An expectation value from energy bounds for a linear rotor in an axial field

(a) A linear rotor has H = L² + V with V = 16 cos θ − 2 cos²θ, in units of its rotational constant. E₀ is its lowest energy with L_z = 2. Enclose ⟨cos²θ⟩₀, the average in the eigenstate of energy E₀.
(b) As in (a), with V = 16 cos θ − 6 cos²θ.

Bounds are rounded outwards (lower ones down, upper ones up). Gaps and percentages come from the rounded numbers as printed.

(a) Writing ψ = f(θ) sin²θ e^(2iϕ) turns H into −∇² + V on f, where ∇²f = f″ + 5f′ cot θ, with weight sin⁵θ, and V gains the constant 6. With c = cos θ ∈ [−1, 1] and the constant 6 included, V = −2c² + 16c + 6.

If H + λO ≥ e, then E₀ + λ⟨O⟩₀ ≥ e. With an upper bound on E₀, each sign of λ bounds ⟨O⟩₀ from one side. Here O = c². Take f = 1 − 3c + 3c², so that f′ = (3 − 6c) sin θ. Averaging over the normalized measure, ⟨cⁿ⁺²⟩/⟨cⁿ⟩ = (n + 1)/(n + 7) and odd moments vanish, so ⟨c²⟩ = 1/7, ⟨c⁴⟩ = 1/21 and ⟨c⁶⟩ = 5/231. Then
  norm = ⟨9c⁴ − 18c³ + 15c² − 6c + 1⟩ = 3/7 + 15/7 + 1 = 25/7
  kinetic = ⟨−36c⁴ + 36c³ + 27c² − 36c + 9⟩ = −12/7 + 27/7 + 9 = 78/7
  potential = ⟨−18c⁶ + 180c⁵ − 264c⁴ + 144c³ − 8c² − 20c + 6⟩ = −30/77 − 88/7 − 8/7 + 6 = −624/77
and E₀ ≤ (78/7 − 624/77)/(25/7) = 234/275 < 0.851.

For real W(θ), integrating ‖f′ + Wf‖² by parts gives H = A†A + U, with A = d/dθ + W and U = V + div W − W², where div W = W′ + 5W cot θ. As A†A ≥ 0, H ≥ inf U, and a number lies under U if the difference can be written with no negative term.

With λ = 5, V becomes 3c² + 16c + 6. For W = (−21c/40 − 41/20) sin θ,
  div W = −147c²/40 − 123c/10 + 21/40 and W² = −441c⁴/1600 − 861c³/400 − 6283c²/1600 + 861c/400 + 1681/400
  U = 441c⁴/1600 + 861c³/400 + 5203c²/1600 + 619c/400 + 929/400
  U − 25/12 = (c + 1/3)²[(c + 1)(441c/1600 + 2709/1600) + 309/2560] + (243/2560)(c + 17/27)² ≥ 0
so H + 5O ≥ 25/12 > 2.083. Hence ⟨O⟩₀ ≥ (25/12 − 234/275)/5 = 4067/16500 > 0.246.

With λ = −13, V becomes −15c² + 16c + 6. For W = (9c/10 − 27/10) sin θ,
  div W = 63c²/10 − 81c/5 − 9/10 and W² = −81c⁴/100 + 243c³/50 − 162c²/25 − 243c/50 + 729/100
  U = 81c⁴/100 − 243c³/50 − 111c²/50 + 233c/50 − 219/100
  U + 19/4 = (c + 2/3)²[(1 − c)(513/100 − 81c/100) + 21/100] + (9c/50 + 14/75) ≥ 0
so H − 13O ≥ −19/4 = −4.75. Hence ⟨O⟩₀ ≤ (−19/4 − 234/275)/(−13) = 6161/14300 < 0.431.

So 0.246 ≤ ⟨cos²θ⟩₀ ≤ 0.431, a gap of 81% of the observable's standard deviation (0.228). Numerically (uncertified) ⟨cos²θ⟩₀ ≈ 0.3250. On the same scale the lower bound misses it by 35%, and the upper by 46%.

(b) With c = cos θ ∈ [−1, 1] and the constant 6 included, V = −6c² + 16c + 6.

Take f = 1 − 3c + 3c², so that f′ = (3 − 6c) sin θ. Averaging over the normalized measure, ⟨cⁿ⁺²⟩/⟨cⁿ⟩ = (n + 1)/(n + 7) and odd moments vanish, so ⟨c²⟩ = 1/7, ⟨c⁴⟩ = 1/21 and ⟨c⁶⟩ = 5/231. Then
  norm = ⟨9c⁴ − 18c³ + 15c² − 6c + 1⟩ = 3/7 + 15/7 + 1 = 25/7
  kinetic = ⟨−36c⁴ + 36c³ + 27c² − 36c + 9⟩ = −12/7 + 27/7 + 9 = 78/7
  potential = ⟨−54c⁶ + 252c⁵ − 324c⁴ + 168c³ − 12c² − 20c + 6⟩ = −90/77 − 108/7 − 12/7 + 6 = −948/77
and E₀ ≤ (78/7 − 948/77)/(25/7) = −18/55 < −0.327.

With λ = 14, V becomes 8c² + 16c + 6. For W = (−37c/40 − 73/40) sin θ,
  div W = −259c²/40 − 219c/20 + 37/40 and W² = −1369c⁴/1600 − 2701c³/800 − 99c²/40 + 2701c/800 + 5329/1600
  U = 1369c⁴/1600 + 2701c³/800 + 4c² + 1339c/800 + 5751/1600
  U − 84/25 = (c + 1/3)²[(c + 1)(1369c/1600 + 9361/4800) + 101/1200] + (31c/5400 + 1/120) ≥ 0
so H + 14O ≥ 84/25 = 3.36. Hence ⟨O⟩₀ ≥ (84/25 + 18/55)/14 = 507/1925 > 0.263.

With λ = −14, V becomes −20c² + 16c + 6. For W = (5c/4 − 11/4) sin θ,
  div W = 35c²/4 − 33c/2 − 5/4 and W² = −25c⁴/16 + 55c³/8 − 6c² − 55c/8 + 121/16
  U = 25c⁴/16 − 55c³/8 − 21c²/4 + 51c/8 − 45/16
  U + 43/6 = (c + 3/4)²[(1 − c)(245/32 − 25c/16) + 11/256] + (3c/256 + 287/12288) ≥ 0
so H − 14O ≥ −43/6 > −7.167. Hence ⟨O⟩₀ ≤ (−43/6 + 18/55)/(−14) = 2257/4620 < 0.489.

So 0.263 ≤ ⟨cos²θ⟩₀ ≤ 0.489, a gap of 98% of the observable's standard deviation (0.231). Numerically (uncertified) ⟨cos²θ⟩₀ ≈ 0.3612. On the same scale the lower bound misses it by 43%, and the upper by 55%.